Positive kernels for the spin-1 chain with Heisenberg couplings 1/r³ and short-range biquadratic bonds

Each site n ∈ ℤ has a spin Sₙ of length 1 (ħ = 1), and

H = Σₙ Σᵣ J(r) Sₙ·Sₙ₊ᵣ + Σₙ [0.5 (Sₙ·Sₙ₊₁)²],

with J(r) = 1/r³ for every r ≥ 1. Bound the ground-state energy per site, e, with no cut-off on the range.

Bounds are rounded outwards (lower ones down, upper ones up), and each term of a lower bound, such as the self-energy, is rounded down. Gaps and percentages come from the printed numbers.

For a block of ℓ adjacent spins with total spin T, let Q(ℓ) = T² ≥ 0. Summed over positions, it holds each pair at distance r < ℓ with weight 2(ℓ − r), and each Sₙ² with weight ℓ. Since J = 1, 1/8, 1/27, 1/64, 1/125, 1/216, … is convex, the numbers a(ℓ) = [J(ℓ − 1) − 2J(ℓ) + J(ℓ + 1)]/2 are positive: a(4) ≈ 0.00689, a(5) ≈ 0.00213, a(6) ≈ 0.000828, a(7) ≈ 0.000376, …. Per site, the sum of a(ℓ)Q(ℓ) over ℓ ≥ 4 is ½G(0) Sₙ² + Σᵣ G(r) Sₙ·Sₙ₊ᵣ, where G equals J for r ≥ 3 and continues inwards along a straight line, G(2) = 101/1728, G(1) = 23/288 and G(0) = 175/1728. G is called a positive kernel because this operator is nonnegative.

Taking that operator out of H leaves J − G = 265/288 at r = 1 and 115/1728 at r = 2, the short-range terms, and the self-energy −(175/3456) Sₙ² = −175/1728. Apart from that constant, this is the sum of the translates of

K = (265/576) (S₁·S₂ + S₂·S₃) + (115/1728) S₁·S₃ + (1/4) [(S₁·S₂)² + (S₂·S₃)²],

and so at least K's lowest level per site. The sectors of K begin at −841/1728 ≈ −0.4867 for total spin 0 (1 multiplet), −0.176 for 1 (3), 23/216 ≈ 0.106 for 2 (2) and 2569/1728 ≈ 1.487 for 3 (1). So e ≥ −0.4867 − 0.1013 = −0.588.

A matrix-product state of bond dimension 24, with blocks of over 49 spins bounded piecewise by Cauchy–Schwarz, gives e ≤ −0.340. It has ⟨Q(4)⟩ = 1.82, ⟨Q(5)⟩ = 1.73, ⟨Q(6)⟩ = 1.67, ⟨Q(7)⟩ = 1.76 and ⟨Q(12)⟩ = 1.72. Its Σ a(ℓ)⟨Q(ℓ)⟩ over 4 ≤ ℓ ≤ 49 is 0.019, which is 8% of the gap from −0.340 down to −0.588.

Using only blocks with ℓ ≥ 6 gives G(0), …, G(4) ≈ 0.0249, 0.0215, 0.0181, 0.0147, 0.01137, so J − G ≈ 0.9785, 0.1069, 0.0223, 0.0043. Sharing each remaining term unevenly among its copies on five spins gives

K = 0.2 S₁·S₂ + 0.28925 S₂·S₃ + 0.28925 S₃·S₄ + 0.2 S₄·S₅ + 0.1069 S₂·S₄ + 0.01115 S₁·S₄ + 0.01115 S₂·S₅ + 0.0043 S₁·S₅ + 0.14 (S₁·S₂)² + 0.11 (S₂·S₃)² + 0.11 (S₃·S₄)² + 0.14 (S₄·S₅)².

The lowest sectors of K begin at −0.321 for total spin 0, −0.34735 for 1, −0.207 for 2 and 0.059 for 3. So e ≥ −0.3474 − 0.0249 (self-energy) − 0.0002 (rounding of the couplings) = −0.3725.

Below, couplings that fit in a cluster are bounded by minimizing over density matrices with equal left and right marginals. The longer ones are each set to their least value, −2 J(r), or absorbed in a kernel that equals J at those distances. It is the straight line, or an optimized one that may hold any squares of weighted sums of 25 adjacent spins. A gap is the distance to −0.340 as a fraction of that bound's depth below the infinite-temperature energy of 2/3.

spins | ΣJ beyond the cluster | bond by bond | gap | straight line | gap | optimized | gap | its time
3 | 0.077 | −0.780 | 44% | −0.588 | 25% | −0.569 | 23% | 0.09 s
4 | 0.040 | −0.470 | 13% | −0.403 | 6.3% | −0.399 | 5.9% | 0.1 s
5 | 0.024 | −0.417 | 7.6% | −0.372 | 3.2% | −0.371 | 3.1% | 0.1 s
6 | 0.016 | −0.410 | 7.0% | −0.372 | 3.2% | −0.371 | 3.1% | 0.3 s
7 | 0.012 | −0.374 | 3.4% | −0.352 | 1.2% | −0.351 | 1.1% | 5 s

Altogether −0.351 ≤ e ≤ −0.340. The lower bound comes from the table's optimized entry for seven spins, by a separate certificate that is not printed. On seven spins the optimized kernel leaves a gap of 0.011, 3.1 times smaller than the 0.034 from bounding far bonds one by one. The kernels there, and the uncertified means of Sₙ·Sₙ₊ᵣ, are:

r | J | straight-line G | optimized G | mean with the optimized G | in the trial state
0 | – | 0.0097 | 0.0110 | – | –
1 | 1.0 | 0.0087 | 0.0106 | −1.063 | −1.116
2 | 0.13 | 0.0077 | 0.0097 | −0.103 | −0.013
3 | 0.037 | 0.0068 | 0.0084 | 0.347 | 0.281
4 | 0.016 | 0.0058 | 0.0070 | −0.183 | −0.193
5 | 0.0080 | 0.0048 | 0.0056 | −0.252 | 0.007
6 | 0.0046 | 0.0039 | 0.0041 | 0.510 | 0.079